Bottom of the lowest band, from local energies, in a tetragonal lattice with space group P4₂/mcm

A particle in the infinite continuum has H = −∇² + V, where

V = 0.4 C₁ − 0.8 C₂
C₁ = cos x + cos y
C₂ = sin x sin y cos z

The coordinates are the phases bᵢ·r of the cell's reciprocal basis, so ∇² = ∂x² + ∂y² + 0.25∂z², with energies in units of ħ²b₁²/2m. Reciprocal vectors G = (h, j, l) have integer entries, and |G|² = h² + j² + 0.25l². Bound the least energy E₀, which is measured from V's mean.

Bounds and percentage ranges are rounded outwards (lower limits down, upper ones up). Percentages come from the printed numbers.

Term by term V ≥ −(0.4×2 + 0.8×1) = −1.6, and subdividing the cell proves V ≥ v = −1.01. To improve on E₀ ≥ −1.01, write H = (∇ + ∇S)†·(∇ + ∇S) + ε, with S real and periodic. Here ε = V + ∇²S − |∇S|² is the local energy of exp(−S). The first term is nonnegative and annihilates exp(−S), so min ε ≤ E₀ ≤ max ε (Barta).

Build S from C₁ and C₂. Each symmetrized wave C below has −∇²C = tC, so its coefficient in ∇Cᵢ·∇Cⱼ is that in CᵢCⱼ times (tᵢ + tⱼ − t)/2.

wave | t | size at most
C₁ | 1 | 2
C₂ | 2.25 | 1
C₃ = cos 2z | 1 | 1
C₄ = cos x cos y | 2 | 1
C₅ = cos 2x + cos 2y | 4 | 2
C₆ = cos 2x cos 2z + cos 2y cos 2z | 5 | 2
C₇ = sin 2x sin y cos z + sin x sin 2y cos z | 5.25 | 2
C₈ = cos 2x cos 2y | 8 | 1
C₉ = cos 2x cos 2y cos 2z | 9 | 1

C₁² = 1 + 2 C₄ + (1/2) C₅, so |∇C₁|² = 1 − (1/2) C₅
C₁C₂ = (1/2) C₇, so ∇C₁·∇C₂ = −(1/2) C₇
C₂² = 1/8 + (1/8) C₃ − (1/8) C₅ − (1/8) C₆ + (1/8) C₈ + (1/8) C₉, so |∇C₂|² = 9/32 + (7/32) C₃ − (1/32) C₅ + (1/32) C₆ − (7/32) C₈ − (9/32) C₉

For S = s₁C₁ + s₂C₂, ε has mean −s₁² − 0.28125 s₂², and its terms include C₁ times 0.4 − s₁ and C₂ times −0.8 − 2.25 s₂.

The coefficients 0.4 and −16/45 would make ∇²S cancel V. Tuned for a term-by-term estimate, S = 0.32 C₁ − 0.35 C₂ gives
ε = −0.136853125 + 0.08 C₁ − 0.0125 C₂ − 0.026796875 C₃ + 0.055028125 C₅ − 0.003828125 C₆ − 0.112 C₇ + 0.026796875 C₈ + 0.034453125 C₉.
The waves add up to at most 0.6023 in size, so E₀ ≥ −0.740.

Tuned for the true minimum, S = 0.27 C₁ − 0.28 C₂ gives
ε = −0.09495 + 0.13 C₁ − 0.17 C₂ − 0.01715 C₃ + 0.0389 C₅ − 0.00245 C₆ − 0.0756 C₇ + 0.01715 C₈ + 0.02205 C₉.
At (π/2, π/2, 0), ε ≈ −0.316, and subdivision proves −0.324 ≤ ε ≤ 0.27 everywhere.

Since min ε is concave in S, it can be maximized numerically, and then proved by subdivision. The listed waves join S in order of their terms' sizes in the last ε above. The shortfall is measured from the upper end of −0.18066 ≤ E₀ ≤ −0.18065, which Ritz's method and a Schur complement give in 702 fully symmetric functions (the ground state is positive, so it has that symmetry).

waves in S | rounded coefficients of C₁, C₂ | E₀ ≥ | relative shortfall | time
C₁ and C₂ | 0.27, −0.28 | −0.322 | 78% | 53 ms
+ C₅, C₇ | 0.36, −0.34 | −0.261 | 44% | 0.2 s
+ C₃, C₈, C₉ | 0.36, −0.34 | −0.209 | 16% | 2.4 s
+ C₄, C₆ | 0.35, −0.34 | −0.207 | 15% | 2.8 s
+ 9 more from the previous row's ε | 0.37, −0.35 | −0.1866 | 3.3% | 0.7 s
+ 18 more from the previous row's ε | 0.38, −0.35 | −0.1821 | 0.80% | 1.6 s

The dual of the first row minimizes the energy over densities subject only to the uncertainty relation ⟨−∇²⟩ ≥ (1/4) ⟨C₁⟩²/⟨1 − (1/2) C₅⟩ and those for other mixtures of C₁ and C₂. These means are uncertified:

mean of | relaxed density | ground state
C₁ | −0.90 | −0.69
C₂ | 0.17 | 0.08
−∇² | 0.17 | 0.16

Second-order perturbation theory gives −0.4²×1/1 − 0.8²×(1/8)/2.25 ≈ −0.19556, which is provably too low, by 8.2% to 8.3% of |E₀|.